Onsager's bound for 52 line charges in a round harmonic trap

52 classical line charges (or point vortices) move in a plane: 40 of kind A (charge q = 1, stiffness s = 1) and 12 of kind B (charge q = 1, stiffness s = 4). A pair at distance r has the energy −qq′ ln r, and the trap gives each particle qsρ²/2, where ρ is its distance from the centre. A charge 10 of the same sign is fixed at the centre. Enclose the lowest energy E₀.

Bounds are rounded outwards (lower ones down, upper ones up). Percentage gaps come from the printed bounds.

Onsager's idea is to smear each charge over a disc of radius a. By Newton's theorem that can only lower the repulsions, and it adds the self-energy q²(1/8 − ½ ln a). The result is a charged fluid, whose energy is convex in its density, so it can't lie below the fluid's equilibrium.

The fluid. A layer that encloses the charge y balances at ρ² = y/s, and adds (y/2)(1 − ln(y/s)) per unit charge, whose integral is y²(3/8 − ¼ ln(y/s)). Stiffer kinds lie inside, with empty gaps between them.
kind | y | ρ | energy
B | 10 to 22 | 1.581 to 2.345 | −39.3673
A | 22 to 62 | 4.69 to 7.874 | −2332.1600
The total is −2371.5273.

Smearing also raises a particle's trap energy by (1/4)qsa². The two costs are least at a² = q/s, when the disc has the fluid's density, and then total q²(3/8 − ½ ln a). The table uses the unrounded a.
kind | a | cost each | cost in all
A | 1 | 0.375 | 15.0000
B | 0.5 | 0.721574 | 8.6589
Subtracting 23.6589 gives E₀ ≥ −2395.187.

The best of 300 numerical descents gives −2395.187 ≤ E₀ ≤ −2394.754. Its particles lie at these ρ:
kind | fluid | crystal | 2a | median distance to the nearest particle of any kind
A | 4.69–7.87 | 17 at 5.46–5.50, 23 at 7.05–7.09 | 2.00 | 1.68
B | 1.58–2.35 | 12 at 1.97 | 1.00 | 1.02

Overlapping discs account for 8.1% of the gap (uncertified, from unrounded values): 54 AA pairs within 2.00, the closest at 1.63. The rest is the smeared crystal's energy above the fluid's. Relative to Σq² = 52, the gap is 0.83%. Other shapes, each at its best size, do no better:
smearing | lower bound | gap
hollow rings | −2397.70 | 5.7%
Gaussian clouds | −2396.19 | 2.8%
discs of one radius, 0.769 | −2397.87 | 6.0%